A rational local energy for a cosh-type well in four-dimensional hyperbolic space

(a) A particle in four-dimensional hyperbolic space of curvature −1 has H = −∇² + V with V = (1/2) cosh⁴r − 60 sech²r − 10 sech⁶r (ħ²/2m = 1), where r is the distance from a fixed point. E₀ is its lowest energy. Bound E₀ by Barta's inequality, with a polynomial factor in the positive function, and by a trial state.
(b) As in (a), with V = (1/2) cosh⁴r − 60 sech²r − 16 sech⁶r.

Bounds are rounded outwards (lower ones down, upper ones up). Gaps and percentages come from the rounded numbers as printed.

(a) The ground state has no node, so work among radial states. Here ∇²ψ = ψ″ + 3ψ′ coth r, with weight sinh³r. Put y = sech²r ∈ (0, 1], so that y′ = −2y tanh r, tanh²r = 1 − y and V = 1/(2y²) − 60y − 10y³.

If ψ > 0 and U = Hψ/ψ, the energy of any gψ is ∫ψ²(g′² + Ug²) with the same weight, so E₀ ≥ inf U.

Take ψ = φ = (sech r)^(101/12). Then
  ψ′/φ = −(101/12) tanh r
  ∇²ψ/φ = 6565/144 − 11413y/144
  U = 1/(2y²) − 6565/144 + 2773y/144 − 10y³
  y²(U + 215/6) = 1/2 − 1405y²/144 + 2773y³/144 − 10y⁵ = (1 − y)[(y − 2/5)²(2191/720 + 18y + 10y²) + 59/4500 + 49y/900 + y²/2] ≥ 0
so E₀ ≥ −215/6 > −35.8334.

Take ψ = (1 + 5y/4)φ with φ = (sech r)^(15/2). Then
  ψ′/φ = (−15/2 − 95y/8) tanh r
  ∇²ψ/φ = 135/4 + 215y/16 − 1995y²/16
  U = (1/(2y²) + 5/(8y) − 135/4 − 1175y/16 + 795y²/16 − 10y³ − 25y⁴/2)/(1 + 5y/4)
  y²(4 + 5y)(U + 631/18) = 2 + 5y/2 + 47y²/9 − 4265y³/36 + 795y⁴/4 − 40y⁵ − 50y⁶ = (1 − y)[y(y − 11/20)²(285/8 + 145y + 50y²) + (1817/360)(y − 5/8)² + 131/4608 + 187y/5760] ≥ 0
so E₀ ≥ −631/18 > −35.0556.

Upper bound. The mean energy of any trial state is at least E₀. The state ψ = (sech r)^a has ⟨yⁿ⁺¹⟩/⟨yⁿ⟩ = (2a + 2n − 3)/(2a + 2n + 1), and kinetic energy 4a²/(2a + 1). So ⟨H⟩ = 4a²/(2a + 1) + (2a − 1)(2a − 3)/(2(2a − 7)(2a − 5)) − 60(2a − 3)/(2a + 1) − 10(2a − 1)(2a − 3)/((2a + 3)(2a + 5)), which has a minimum near a = 8.43, and a = 17/2 gives E₀ ≤ 289/18 + 14/15 − 140/3 − 56/11 = −34421/990 < −34.7686.

So −35.0556 ≤ E₀ ≤ −34.7686, a gap of 0.83% of the zero-point energy (34.7). Numerically (uncertified) E₀ ≈ −34.77114. On the same scale the lower bounds −35.8334 and −35.0556 miss it by 3.1% and 0.82%, and the upper by 0.0073%.

(b) Put y = sech²r ∈ (0, 1], so that y′ = −2y tanh r, tanh²r = 1 − y and V = 1/(2y²) − 60y − 16y³.

Take ψ = φ = (sech r)^(71/8). Then
  ψ′/φ = −(71/8) tanh r
  ∇²ψ/φ = 3337/64 − 5609y/64
  U = 1/(2y²) − 3337/64 + 1769y/64 − 16y³
  y²(U + 40) = 1/2 − 777y²/64 + 1769y³/64 − 16y⁵ = (1 − y)[(y − 1/3)²(279/64 + 80y/3 + 16y²) + 1/64 + 383y/864] ≥ 0
so E₀ ≥ −40.

Take ψ = (1 + y)φ with φ = (sech r)^(49/6). Then
  ψ′/φ = (−49/6 − 61y/6) tanh r
  ∇²ψ/φ = 1519/36 − 2y − 4087y²/36
  U = (1/(2y²) + 1/(2y) − 1519/36 − 58y + 1927y²/36 − 16y³ − 16y⁴)/(1 + y)
  y²(1 + y)(U + 233/6) = 1/2 + y/2 − 121y²/36 − 115y³/6 + 1927y⁴/36 − 16y⁵ − 16y⁶ = (1 − y)[y(y − 5/12)²(485/36 + 136y/3 + 16y²) + (215/216)(y − 2/3)² + (14/243 − 61y/5184)] ≥ 0
so E₀ ≥ −233/6 > −38.834.

Upper bound. The state ψ = (sech r)^a has ⟨yⁿ⁺¹⟩/⟨yⁿ⟩ = (2a + 2n − 3)/(2a + 2n + 1), and kinetic energy 4a²/(2a + 1). So ⟨H⟩ = 4a²/(2a + 1) + (2a − 1)(2a − 3)/(2(2a − 7)(2a − 5)) − 60(2a − 3)/(2a + 1) − 16(2a − 1)(2a − 3)/((2a + 3)(2a + 5)), which has a minimum near a = 8.98, and a = 55/6 gives E₀ ≤ 3025/174 + 299/340 − 1380/29 − 299/35 < −37.864.

So −38.834 ≤ E₀ ≤ −37.864, a gap of 2.6% of the zero-point energy (37.6). Numerically (uncertified) E₀ ≈ −37.8764. On the same scale the lower bounds −40.000 and −38.834 miss it by 5.6% and 2.5%, and the upper by 0.033%.